Staging in an intercalation compound, with V₃, V₄, V₅, V₆ and μ

Each gallery of an infinite layered host is empty or full, n = 0 or 1, and full galleries must be at least 3 apart. The energy is the sum over i of w = V₃nᵢ₋₃nᵢ + V₄nᵢ₋₄nᵢ + V₅nᵢ₋₅nᵢ + V₆nᵢ₋₆nᵢ − μnᵢ. Bound the least energy per gallery, E₀, over all sequences, for (V₃, V₄, V₅, V₆, μ) = (3, 2, 1, 1, 4), (5, 6, 1, 6, 23) and (1, 2, 1, 1, 5).

A sequence is a walk v → v′ on 13 states, the last six symbols, and w(x) is the cost of appending x, with × if that is forbidden. For any function u, u(v′) − u(v) telescopes, so E₀ ≥ min [w + u(v′) − u(v)] over all steps. Any cycle's mean cost is an upper bound, and the best u reaches the minimum mean cycle.

For (3, 2, 1, 1, 4), no step is cheaper than appending 1 to 000000, so E₀ ≥ −4. Howard's policy iteration chooses one step p from each state, at first the cheapest. It keeps the best cycle, reroutes the states that miss it, and solves u(v) = w − (cycle mean) + u(v′) along p. The next round takes the steps of least w + u(v′). The table gives each round's p, after rerouting, and its u.

v | w(0) | w(1) | p₁ | u₁ | p₂ | u₂
000000 | 0 | −4 | 1 | −19/7 | 1 | −14/5
000001 | 0 | × | 0 | 6/7 | 0 | 3/5
000010 | 0 | × | 0 | 3/7 | 0 | 0
000100 | 0 | −1 | 1 | 0 | 0 | −3/5
001000 | 0 | −2 | 1 | −5/7 | 0 | −6/5
001001 | 0 | × | 0 | 4/7 | 0 | 3/5
010000 | 0 | −3 | 1 | −12/7 | 1 | −9/5
010001 | 0 | × | 0 | 6/7 | 0 | 3/5
010010 | 0 | × | 0 | 1/7 | 0 | 0
100000 | 0 | −3 | 1 | −12/7 | 0 | −11/5
100001 | 0 | × | 0 | 6/7 | 0 | 3/5
100010 | 0 | × | 0 | 3/7 | 0 | 0
100100 | 0 | 0 | 0 | −2/7 | 0 | −3/5

Gaps are relative to the full range of the energy per gallery, from the minimum to the maximum mean cycle, 3/5.
Round 1: repeating (1000100) gives E₀ ≤ −3/7. A worst step, 001000 → 010000, gives E₀ ≥ −12/7 + 5/7 = −1, a gap of 95%.
Round 2: repeating (00010) gives E₀ ≤ −3/5. Take u = u₂. Then no excess Δ = w + u(v′) − u(v) + 3/5 is negative:

v | u | Δ(0) | Δ(1)
000000 | −14/5 | 3/5 | 0
000001 | 3/5 | 0 | ×
000010 | 0 | 0 | ×
000100 | −3/5 | 0 | 4/5
001000 | −6/5 | 0 | 2/5
001001 | 3/5 | 0 | ×
010000 | −9/5 | 1/5 | 0
010001 | 3/5 | 0 | ×
010010 | 0 | 0 | ×
100000 | −11/5 | 0 | 2/5
100001 | 3/5 | 0 | ×
100010 | 0 | 0 | ×
100100 | −3/5 | 0 | 9/5

Δ vanishes along 100001 → 000010 → 000100 → 001000 → 010000 → 100001, which repeats (00001), which is stage 5, so E₀ = (V₅ − μ)/5 = −3/5. No other cycle ties. A cheapest fault, …(00001) 000000100001 (00001)…, pays 1/5 on 010000 → 100000. Now vary μ alone. As E₀ is concave, certificates at the crossings and limits (not shown) prove the whole table.

a ground state | E₀ | range
(0) | 0 | μ ≤ 0
(0000001) | −μ/7 | 0 ≤ μ ≤ 7/2
(00001) | (1 − μ)/5 | 7/2 ≤ μ ≤ 6
(0001001) | (5 − 2μ)/7 | 6 ≤ μ ≤ 13
(001) | (4 − μ)/3 | μ ≥ 13

For (5, 6, 1, 6, 23), no step is cheaper than appending 1 to 000000, so E₀ ≥ −23.

v | w(0) | w(1) | p₁ | u₁ | p₂ | u₂ | p₃ | u₃
000000 | 0 | −23 | 1 | −25 | 1 | −71/5 | 1 | −13
000001 | 0 | × | 0 | −6 | 0 | 22/5 | 0 | 5
000010 | 0 | × | 0 | −10 | 0 | 0 | 0 | 0
000100 | 0 | −18 | 1 | −14 | 0 | −22/5 | 1 | −5
001000 | 0 | −17 | 1 | −19 | 0 | −44/5 | 0 | −7
001001 | 0 | × | 0 | 0 | 0 | 22/5 | 0 | 8
010000 | 0 | −22 | 1 | −24 | 1 | −66/5 | 1 | −12
010001 | 0 | × | 0 | −6 | 0 | 22/5 | 0 | 5
010010 | 0 | × | 0 | −4 | 0 | 0 | 0 | 3
100000 | 0 | −17 | 1 | −19 | 0 | −49/5 | 0 | −8
100001 | 0 | × | 0 | −6 | 0 | 22/5 | 0 | 5
100010 | 0 | × | 0 | −10 | 0 | 0 | 0 | 0
100100 | 0 | −12 | 1 | −8 | 0 | −22/5 | 0 | −2

Gaps are relative to the full range, 5.
Round 1: repeating (001) gives E₀ ≤ −4. The worst step, 100100 → 001000, gives E₀ ≥ −19 + 8 = −11, a gap of 140%.
Round 2: repeating (00010) gives E₀ ≤ −22/5. The worst step, 000100 → 001001, gives E₀ ≥ −18 + 22/5 + 22/5 = −46/5, a gap of 96%.
Round 3: repeating (01000010) gives E₀ ≤ −5. Take u = u₃. Then no excess Δ = w + u(v′) − u(v) + 5 is negative:

v | u | Δ(0) | Δ(1)
000000 | −13 | 5 | 0
000001 | 5 | 0 | ×
000010 | 0 | 0 | ×
000100 | −5 | 3 | 0
001000 | −7 | 0 | 0
001001 | 8 | 0 | ×
010000 | −12 | 9 | 0
010001 | 5 | 0 | ×
010010 | 3 | 0 | ×
100000 | −8 | 0 | 1
100001 | 5 | 0 | ×
100010 | 0 | 0 | ×
100100 | −2 | 0 | 3

Δ vanishes along 001001 → 010010 → 100100 → 001000 → 010001 → 100010 → 000100 → 001001, which repeats (0001001), with spacings 4 and 3, so E₀ = (V₃ + V₄ − 2μ)/7 = −5. Other cycles, such as (00001001), have no excess either. In all, 11 steps on 10 states lie on such cycles. The largest eigenvalue of their adjacency matrix is the root 1.0970 of x⁸ − x − 1, whose logarithm, 0.093, is the residual entropy per gallery. Now vary μ alone.

a ground state | E₀ | range
(0) | 0 | μ ≤ 0
(0000001) | −μ/7 | 0 ≤ μ ≤ 7/2
(00001) | (1 − μ)/5 | 7/2 ≤ μ ≤ 11
(00001001) | (3 − μ)/4 | 11 ≤ μ ≤ 23
(0001001) | (11 − 2μ)/7 | 23 ≤ μ ≤ 44
(001) | (11 − μ)/3 | μ ≥ 44

For (1, 2, 1, 1, 5), no step is cheaper than appending 1 to 000000, so E₀ ≥ −5.

v | w(0) | w(1) | p₁ | u₁
000000 | 0 | −5 | 1 | −5
000001 | 0 | × | 0 | −1
000010 | 0 | × | 0 | −2
000100 | 0 | −4 | 1 | −3
001000 | 0 | −3 | 1 | −3
001001 | 0 | × | 0 | 0
010000 | 0 | −4 | 1 | −4
010001 | 0 | × | 0 | −1
010010 | 0 | × | 0 | −1
100000 | 0 | −4 | 1 | −4
100001 | 0 | × | 0 | −1
100010 | 0 | × | 0 | −2
100100 | 0 | −3 | 1 | −2

Round 1: repeating (001) gives E₀ ≤ −1. Take u = u₁. Then no excess Δ = w + u(v′) − u(v) + 1 is negative:

v | u | Δ(0) | Δ(1)
000000 | −5 | 1 | 0
000001 | −1 | 0 | ×
000010 | −2 | 0 | ×
000100 | −3 | 1 | 0
001000 | −3 | 0 | 0
001001 | 0 | 0 | ×
010000 | −4 | 1 | 0
010001 | −1 | 0 | ×
010010 | −1 | 0 | ×
100000 | −4 | 0 | 0
100001 | −1 | 0 | ×
100010 | −2 | 0 | ×
100100 | −2 | 0 | 0

Δ vanishes along 001001 → 010010 → 100100 → 001001, which repeats (001), which is stage 3, so E₀ = (V₃ + V₆ − μ)/3 = −1. Other cycles, such as (0001001) and (00001001), have no excess either. In all, 12 steps on 10 states lie on such cycles. The largest eigenvalue of their adjacency matrix is the root 1.2207 of x⁴ − x − 1, whose logarithm, 0.199, is the residual entropy per gallery. Now vary μ alone.

a ground state | E₀ | range
(0) | 0 | μ ≤ 0
(0000001) | −μ/7 | 0 ≤ μ ≤ 7/4
(0000001001) | (1 − 2μ)/10 | 7/4 ≤ μ ≤ 3
(00001001) | (1 − μ)/4 | 3 ≤ μ ≤ 5
(001) | (2 − μ)/3 | μ ≥ 5